Zero-range trimers of two identical ²³Na bosons and one ⁵³Cr atom

Two identical ²³Na bosons and one ⁵³Cr atom are at rest in the continuum, with orbital angular momentum L = 0. Units are such that ħ²/2m = 1 and 23/53. The ²³Na–⁵³Cr and ²³Na–²³Na pairs have zero-range s-wave forces, which act only while the third particle's wave number q is below Λ = 1. The scattering length is a₁ = −50, −200, −3000, ∞, 1000, 200 or 10 for the first, with a₂ = 30. Enclose the trimers' energies E = −B.

Bounds and ranges are rounded outwards (lower ends down, upper ends up), with λ and each entry of Schur's maximum rounded up. Percentage excesses come from the printed bounds.

Counting levels. Below the dimer threshold, the number of levels under −B equals the number of eigenvalues above 1 of the Skorniakov–Ter-Martirosian kernel K(q, q′) on 0 < q < Λ (Birman–Schwinger). With k = ħ²/2m, a pair ij and its spectator l have kinetic energy κp² + νq², where κ = kᵢ + kⱼ and ν = kₗ + kᵢkⱼ/κ, and d(q) is the pair's inverse scattering amplitude. Passing a particle k from a pair κ to a pair κ′ contributes w/(π sin φ) times the Legendre function Q₀(z) = artanh(1/z), where sin φ = k/√(κκ′) and w counts the exchanges:
²³Na–⁵³Cr has κ = 76/53 and ν = 99/76, so d₁(q) = √(0.9084q² + (53/76)B) − 1/a₁;
²³Na–²³Na has κ = 2 and ν = 99/106, so d₂(q) = √(0.4670q² + (1/2)B) − 1/a₂;
w = 1 and sin φ ≈ 0.3026 give K₁₁ ≈ 1.052 Q₀[((76/53)q² + (76/53)q′² + B)/((46/53)qq′)]/√(d₁(q) d₁(q′));
w = √2 and sin φ ≈ 0.5905 give K₁₂ ≈ 0.7623 Q₀[(2q² + (76/53)q′² + B)/(2qq′)]/√(d₁(q) d₂(q′)).
K is symmetric, and its other blocks vanish. These decimals are rounded, and everything is calculated from the unrounded κ, ν and sin φ.

Scale invariance. At B = 1/a = 0 and without the cut-off, each block multiplies q^(is − 1/2) by 2w sinh(φs)/[s sin 2φ cosh(πs/2)], with q measured in units of √κ. At s = 0 these form the matrix [1.0659, 1.8745; 1.8745, 0], whose top eigenvalue is at most λ = 2.482. It falls to 1 at s₀ ∈ [1.03081, 1.03082], so when every a is infinite there is an Efimov tower, with energy ratios tending to exp(2π/s₀) ≈ 443.8. Since Q₀ is positive and falls as B grows, Schur's test rules out levels below −B if d(q) ≥ λq√(ν/κ) for all q < Λ. Take a₁ = 200, where the threshold is at B ≈ 0.002222. The worst q is Λ, so B ≤ max of κ(λΛ√(ν/κ) + 1/a)² − νΛ², that is of 6.76 and 5.05.

Sharper tests. A trace of K² or K⁴ below 1 also excludes levels. For two-sided bounds, K is interpolated at n Gauss points on each of about 5 panels (more at shallower depths). Analyticity bounds the error in the Hilbert–Schmidt norm by a δ ∝ 3⁻ⁿ, and no eigenvalue moves by more. For the lowest level:
test | B ≥ | B ≤ | its excess over the best lower bound | time
Schur's test | – | 6.76 | 10196% | <0.01 s
tr K² < 1 | – | 0.111 | 69% | 0.05 s
tr K⁴ < 1 | – | 0.0726 | 11% | 0.05 s
n = 7, δ ≈ 0.089 | 0.042 | 0.10 | 52% | 0.08 s
n = 10, δ ≈ 0.0033 | 0.0646 | 0.0667 | 1.6% | 0.07 s
n = 14, δ ≈ 4.1×10⁻⁵ | 0.065642 | 0.065669 | 0.021% | 0.09 s
n = 19, δ ≈ 1.7×10⁻⁷ | 0.06565519 | 0.06565543 | 0.00037% | 0.1 s
At that level K's largest eigenvalues in size are about 1.000, −0.585, 0.185, −0.113 and 0.035; all but the 1 are slack in the traces. The leading eigenvector is 63% ²³Na–⁵³Cr and 37% ²³Na–²³Na. As the depth below threshold shrinks, the three highest eigenvalues rise (uncertified; the trace runs over all, unrounded):
depth | first | second | third | tr K²
6 | 0.0432 | 0.00017 | 9.6×10⁻⁷ | 0.002480
0.6 | 0.3841 | 0.0218 | 0.00146 | 0.1968
0.06 | 1.015 | 0.1916 | 0.0365 | 1.434
0.006 | 1.529 | 0.4962 | 0.1485 | 3.562
0.0006 | 1.843 | 0.7466 | 0.2644 | 5.667
6×10⁻⁶ | 2.020 | 0.8844 | 0.3274 | 7.230
6×10⁻⁸ | 2.039 | 0.8979 | 0.3332 | 7.413

The spectrum, with n = 19 (14 for the last column) and up to five levels. Depths are measured from the threshold.
a₁ | threshold B | depths of the levels | any other is shallower than
−50 | 0.002222 | [0.05498, 0.05499] | 2×10⁻⁷
−200 | 0.002222 | [0.05996, 0.05997] | 2×10⁻⁷
−3000 | 0.002222 | [0.06156, 0.06157] | 2×10⁻⁷
∞ | 0.002222 | [0.06168, 0.06169] | 2×10⁻⁷
1000 | 0.002222 | [0.06203, 0.06204] | 2×10⁻⁷
200 | 0.002222 | [0.06343, 0.06344] | 2×10⁻⁷
10 | 0.01434 | [0.09073, 0.09074] | 1×10⁻⁶